Stacking of close-packed layers, with J₁, J₂, J₃ and K

An infinite stack of close-packed layers has each layer in position A, B or C, unlike the one below. Let σᵢ = +1 if the step to layer i is A→B, B→C or C→A, and −1 otherwise. The energy is the sum over i of w = −J₁σᵢ₋₁σᵢ − J₂σᵢ₋₂σᵢ − J₃σᵢ₋₃σᵢ − Kσᵢ₋₅σᵢ₋₄σᵢ₋₁σᵢ. Bound the least energy per layer, E₀, over all sequences, for (J₁, J₂, J₃, K) = (−4, −2, 1, −3), (−2, −2, 1, −3) and (1, 1, −1, 1).

Call a layer h if its two neighbours have the same position, and c otherwise. Then σ changes sign exactly at the h layers, so the letters fix every term. A sequence is a walk v → v′ on 16 states, the last four symbols, and w(x) is the cost of appending x. For any function u, u(v′) − u(v) telescopes, so E₀ ≥ min [w + u(v′) − u(v)] over all steps. Any cycle's mean cost is an upper bound, and the best u reaches the minimum mean cycle.

For (−4, −2, 1, −3), no step is cheaper than appending h to cchc, so E₀ ≥ −4 − 2 − 1 − 3 = −10. Howard's policy iteration chooses one step p from each state, at first the cheapest. It keeps the best cycle, reroutes the states that miss it, and solves u(v) = w − (cycle mean) + u(v′) along p. The next round takes the steps of least w + u(v′). The table gives each round's p, after rerouting, and its u.

v | w(c) | w(h) | p₁ | u₁ | p₂ | u₂
cccc | 8 | −8 | h | 16/5 | h | 6/5
ccch | 6 | −6 | h | 34/5 | c | 24/5
cchc | 10 | −10 | h | −28/5 | h | −28/5
cchh | 4 | −4 | h | 42/5 | c | 38/5
chcc | 8 | −8 | h | −24/5 | h | −24/5
chch | 6 | −6 | h | 0 | h | 0
chhc | 10 | −10 | h | −4/5 | h | −4/5
chhh | 4 | −4 | h | 8 | h | 8
hccc | 2 | −2 | h | 46/5 | h | 36/5
hcch | 0 | 0 | c | −6/5 | c | −6/5
hchc | 4 | −4 | h | 2/5 | h | 2/5
hchh | −2 | 2 | c | 8/5 | c | 8/5
hhcc | 2 | −2 | h | 6/5 | h | 6/5
hhch | 0 | 0 | c | 24/5 | c | 24/5
hhhc | 4 | −4 | h | 26/5 | h | 26/5
hhhh | −2 | 2 | c | 38/5 | c | 38/5

Gaps are relative to the full range of the energy per layer, from the minimum to the maximum mean cycle, 62/5.
Round 1: repeating (hchch) = 10H gives E₀ ≤ −22/5. The worst step, ccch → cchc, gives E₀ ≥ 6 − 28/5 − 34/5 = −32/5, a gap of 16%.
Round 2: repeating (hchch) = 10H gives E₀ ≤ −22/5. Take u = u₂. Then no excess Δ = w + u(v′) − u(v) + 22/5 is negative:

v | u | Δ(c) | Δ(h)
cccc | 6/5 | 62/5 | 0
ccch | 24/5 | 0 | 6/5
cchc | −28/5 | 76/5 | 0
cchh | 38/5 | 0 | 4/5
chcc | −24/5 | 122/5 | 0
chch | 0 | 54/5 | 0
chhc | −4/5 | 82/5 | 0
chhh | 8 | 28/5 | 0
hccc | 36/5 | 2/5 | 0
hcch | −6/5 | 0 | 66/5
hchc | 2/5 | 16/5 | 0
hchh | 8/5 | 0 | 64/5
hhcc | 6/5 | 62/5 | 0
hhch | 24/5 | 0 | 6/5
hhhc | 26/5 | 22/5 | 0
hhhh | 38/5 | 0 | 32/5

Δ vanishes along hchh → chhc → hhch → hchc → chch → hchh, which repeats (chchh), the polytype 10H with layers ABCBABACAB, so E₀ = (J₁ + 3J₂ − 3J₃ + 3K)/5 = −22/5. No other cycle ties. A cheapest fault, …(chchh) chh (chchh)…, pays 6/5 on hhch → hchh. Now vary J₂ alone. As E₀ is concave, certificates at the crossings and limits (not shown) prove the whole table.

a ground state | E₀ | range
(ch) = 4H | 3 + J₂ | J₂ ≤ −31/2
(chchh) = 10H | (3J₂ − 16)/5 | −31/2 ≤ J₂ ≤ −1/2
(chh) = 9R | (J₂ − 10)/3 | −1/2 ≤ J₂ ≤ 2/5
(cccchhhh) = 24R | (−6 − J₂)/2 | 2/5 ≤ J₂ ≤ 6
(h) = 2H | −J₂ | J₂ ≥ 6

For (−2, −2, 1, −3), no step is cheaper than appending h to cchc, so E₀ ≥ −2 − 2 − 1 − 3 = −8.

v | w(c) | w(h) | p₁ | u₁ | p₂ | u₂
cccc | 6 | −6 | h | 8 | h | 2
ccch | 4 | −4 | h | 10 | c | 4
cchc | 8 | −8 | h | −4 | h | −4
cchh | 2 | −2 | h | 10 | c | 6
chcc | 6 | −6 | h | −4 | h | −4
chch | 4 | −4 | h | 0 | h | 0
chhc | 8 | −8 | h | 0 | h | 0
chhh | 2 | −2 | h | 8 | h | 8
hccc | 0 | 0 | c | 12 | c | 6
hcch | −2 | 2 | c | −2 | c | −2
hchc | 2 | −2 | h | 2 | h | 2
hchh | −4 | 4 | c | 0 | c | 0
hhcc | 0 | 0 | c | 16 | h | 2
hhch | −2 | 2 | c | 4 | c | 4
hhhc | 2 | −2 | h | 6 | h | 6
hhhh | −4 | 4 | c | 6 | c | 6

Gaps are relative to the full range, 10.
Round 1: repeating (hchch) = 10H gives E₀ ≤ −4. The worst step, hhcc → hcch, gives E₀ ≥ −2 − 16 = −18, a gap of 140%.
Round 2: repeating (hchch) = 10H gives E₀ ≤ −4. Take u = u₂. Then no excess Δ = w + u(v′) − u(v) + 4 is negative:

v | u | Δ(c) | Δ(h)
cccc | 2 | 10 | 0
ccch | 4 | 0 | 2
cchc | −4 | 12 | 0
cchh | 6 | 0 | 4
chcc | −4 | 20 | 0
chch | 0 | 10 | 0
chhc | 0 | 14 | 0
chhh | 8 | 4 | 0
hccc | 6 | 0 | 2
hcch | −2 | 0 | 14
hchc | 2 | 0 | 0
hchh | 0 | 0 | 16
hhcc | 2 | 8 | 0
hhch | 4 | 0 | 2
hhhc | 6 | 2 | 0
hhhh | 6 | 0 | 8

Δ vanishes along hchh → chhc → hhch → hchc → chch → hchh, which repeats (chchh), the polytype 10H with layers ABCBABACAB, so E₀ = (J₁ + 3J₂ − 3J₃ + 3K)/5 = −4. Other cycles, such as (cchchhch) = 8H, have no excess either. In all, 9 steps on 8 states lie on such cycles. The largest eigenvalue of their adjacency matrix is the root 1.1148 of x⁸ − x³ − 1, whose logarithm, 0.109, is the residual entropy per layer. Now vary J₂ alone.

a ground state | E₀ | range
(ch) = 4H | 3 + J₂ | J₂ ≤ −29/2
(chchh) = 10H | (3J₂ − 14)/5 | −29/2 ≤ J₂ ≤ −2
(cchchhch) = 8H | (J₂ − 6)/2 | −2 ≤ J₂ ≤ 0
(cccchhhh) = 24R | (−6 − J₂)/2 | 0 ≤ J₂ ≤ 10
(h) = 2H | 2 − J₂ | J₂ ≥ 10

For (1, 1, −1, 1), no step is cheaper than appending c to cchc, so E₀ ≥ −1 − 1 − 1 − 1 = −4.

v | w(c) | w(h) | p₁ | u₁
cccc | −2 | 2 | c | 0
ccch | −2 | 2 | c | 0
cchc | −4 | 4 | c | 0
cchh | 0 | 0 | c | 4
chcc | −2 | 2 | c | 2
chch | −2 | 2 | c | 2
chhc | −4 | 4 | c | 2
chhh | 0 | 0 | c | 6
hccc | 0 | 0 | c | 2
hcch | 0 | 0 | c | 2
hchc | −2 | 2 | c | 2
hchh | 2 | −2 | h | 6
hhcc | 0 | 0 | c | 4
hhch | 0 | 0 | c | 4
hhhc | −2 | 2 | c | 4
hhhh | 2 | −2 | c | 8

Round 1: repeating (c) = 3C gives E₀ ≤ −2. Take u = u₁. Then no excess Δ = w + u(v′) − u(v) + 2 is negative:

v | u | Δ(c) | Δ(h)
cccc | 0 | 0 | 4
ccch | 0 | 0 | 8
cchc | 0 | 0 | 8
cchh | 4 | 0 | 4
chcc | 2 | 0 | 4
chch | 2 | 0 | 8
chhc | 2 | 0 | 8
chhh | 6 | 0 | 4
hccc | 2 | 0 | 0
hcch | 2 | 0 | 4
hchc | 2 | 0 | 4
hchh | 6 | 0 | 0
hhcc | 4 | 0 | 0
hhch | 4 | 0 | 4
hhhc | 4 | 0 | 4
hhhh | 8 | 0 | 0

Δ vanishes along cccc → cccc, which repeats (c), the polytype 3C with layers ABC, so E₀ = −J₁ − J₂ − J₃ − K = −2. The only other such cycles, (h) = 2H and (ccch) = 8H, share no state with it or each other, so there is no residual entropy. Now vary J₂ alone.

a ground state | E₀ | range
(ch) = 4H | J₂ − 1 | J₂ ≤ −1
(ccch) = 8H | −2 | −1 ≤ J₂ ≤ 1
(c) = 3C | −1 − J₂ | J₂ ≥ 1